Temple's inequality by Wick ordering in two dimensions

(a) A particle in two dimensions has H = −∇² + V with V = 2x⁴ + x³y/5 + y⁴/10 − x²y/2 + x² + y² (ħ²/2m = 1). E₀ is its lowest energy. Enclose E₀ from the mean and variance of H in a Gaussian.
(b) As in (a), with V = 2x⁴ + x³y/5 + y⁴/2 − x²y/2 + x² + y².
(c) As in (a), with V = 2x⁴ + x³y/5 + 2y⁴ − x²y/2 + x² + y².

Bounds are rounded outwards (lower ones down, upper ones up), and energy variances are rounded up. Gaps and percentages come from the rounded numbers as printed.

(a) The ground state is unchanged by every reversal of coordinates that keeps V; let E₁ be the next such level. With V₀ = 9x²/4 + y²,
  V − V₀ = 2(x² + xy/20 − y²/20 − y/8 − 5/16)² + (19/200)(xy/19 + y² − 5y/38 − 105/76)² + (37/190)(xy + 5y/74 + 29/148)² + (123/740)(y − 145/246)² − 1087/2460
V₀'s first such excited state is the one that grows as y times its Gaussian, at 3/2 + 1 + 2 = 9/2, so E₁ ≥ 9/2 − 1087/2460 > 4 = ρ. If E₁ ≥ ρ, then (H − E₀)(H − ρ) ≥ 0, so a state of mean energy η < ρ and variance σ² gives Temple's bounds η − σ²/(ρ − η) ≤ E₀ ≤ η.

If a Gaussian φ² gives x the variance α, the Wick powers :x²: = x² − α, :x³: = x³ − 3αx and :x⁴: = x⁴ − 6αx² + 3α² are orthogonal, with ⟨(:xⁿ:)²⟩ = n!αⁿ. Mixed powers are their products. In them, the constant term of Hφ/φ is η and the rest gives σ².

Take φ = e^(−x² − y²/2), with variances (1/4, 1/2). Then
  Hφ/φ = 2x⁴ + x³y/5 + y⁴/10 − x²y/2 − 3x² + 3
    = 2:x⁴: + (1/5):x³y: + (1/10):y⁴: − (1/2):x²y: + (3/20):xy: + (3/10):y²: − (1/8):y: + 27/10
  σ² = 2²(3/32) + (1/5)²(3/64) + (1/10)²(3/2) + (1/2)²(1/16) + (3/20)²(1/8) + (3/10)²(1/2) + (1/8)²(1/2) ≤ 0.464
with 81% of that from :x⁴:. So η = 27/10 and E₀ ≥ 27/10 − 0.464/(4 − 27/10) = 1523/650 > 2.34.

So 2.34 ≤ E₀ ≤ 2.70, a gap of 13% of the zero-point energy. Numerically (uncertified) E₀ ≈ 2.668. On the same scale the lower bound misses it by 12%, and the upper by 1.2%.

(b) With V₀ = 25x²/9 + 16y²/9,
  V − V₀ = 2(x² + xy/20 − y²/12 − y/24 − 35/72)² + (35/72)(3xy/175 + y² − y/70 − 239/210)² + (1723/5250)(xy − 875x/1723 + 45y/3446 − 265/3446)² + (424/5169)(x + 221y/212 − 5/32)² + (47/636)(y − 265/564)² − 6753/6016
V₀'s first such excited state is the one that grows as y times its Gaussian, at 5/3 + 4/3 + 8/3 = 17/3, so E₁ ≥ 17/3 − 6753/6016 > 9/2 = ρ.

Take φ = e^(−x² − y²), with variances (1/4, 1/4). Then
  Hφ/φ = 2x⁴ + x³y/5 + y⁴/2 − x²y/2 − 3x² − 3y² + 4
    = 2:x⁴: + (1/5):x³y: + (1/2):y⁴: − (1/2):x²y: + (3/20):xy: − (9/4):y²: − (1/8):y: + 95/32
  σ² = 2²(3/32) + (1/5)²(3/128) + (1/2)²(3/32) + (1/2)²(1/32) + (3/20)²(1/16) + (9/4)²(1/8) + (1/8)²(1/4) ≤ 1.05
with 60% of that from :y²:. So η = 95/32 and E₀ ≥ 95/32 − 1.05/(9/2 − 95/32) = 2557/1120 > 2.283.

Take φ = e^(−x² − 3y²/4), with variances (1/4, 1/3). Then
  Hφ/φ = 2x⁴ + x³y/5 + y⁴/2 − x²y/2 − 3x² − 5y²/4 + 7/2
    = 2:x⁴: + (1/5):x³y: + (1/2):y⁴: − (1/2):x²y: + (3/20):xy: − (1/4):y²: − (1/8):y: + 23/8
  σ² = 2²(3/32) + (1/5)²(1/32) + (1/2)²(8/27) + (1/2)²(1/24) + (3/20)²(1/12) + (1/4)²(2/9) + (1/8)²(1/3) ≤ 0.482
with 78% of that from :x⁴:. So η = 23/8 and E₀ ≥ 23/8 − 0.482/(9/2 − 23/8) = 33519/13000 > 2.578.

So 2.578 ≤ E₀ ≤ 2.875, a gap of 10% of the zero-point energy. Numerically (uncertified) E₀ ≈ 2.8461. On the same scale the lower bounds 2.283 and 2.578 miss it by 20% and 9.4%, and the upper bounds 2.969 and 2.875 by 4.3% and 1.0%.

(c) With V₀ = 9x²/4 + 9y²/4,
  V − V₀ = 2(x² + xy/20 − y²/8 − y/8 − 5/16)² + (63/32)(2xy/315 + y² − y/63 − 53/126)² + (1559/3150)(xy + 40y/1559 + 115/1559)² + (1359/6236)(y − 575/1359)² − 1591/2718
V₀'s first such excited state is the one that grows as x times its Gaussian, at 3/2 + 3/2 + 3 = 6, so E₁ ≥ 6 − 1591/2718 > 27/5 = ρ.

Take φ = e^(−x² − y²), with variances (1/4, 1/4). Then
  Hφ/φ = 2x⁴ + x³y/5 + 2y⁴ − x²y/2 − 3x² − 3y² + 4
    = 2:x⁴: + (1/5):x³y: + 2:y⁴: − (1/2):x²y: + (3/20):xy: − (1/8):y: + 13/4
  σ² = 2²(3/32) + (1/5)²(3/128) + 2²(3/32) + (1/2)²(1/32) + (3/20)²(1/16) + (1/8)²(1/4) ≤ 0.765
with 49% of that from :x⁴:. So η = 13/4 and E₀ ≥ 13/4 − 0.765/(27/5 − 13/4) = 2489/860 > 2.89.

So 2.89 ≤ E₀ ≤ 3.25, a gap of 11% of the zero-point energy. Numerically (uncertified) E₀ ≈ 3.213. On the same scale the lower bound misses it by 10%, and the upper by 1.2%.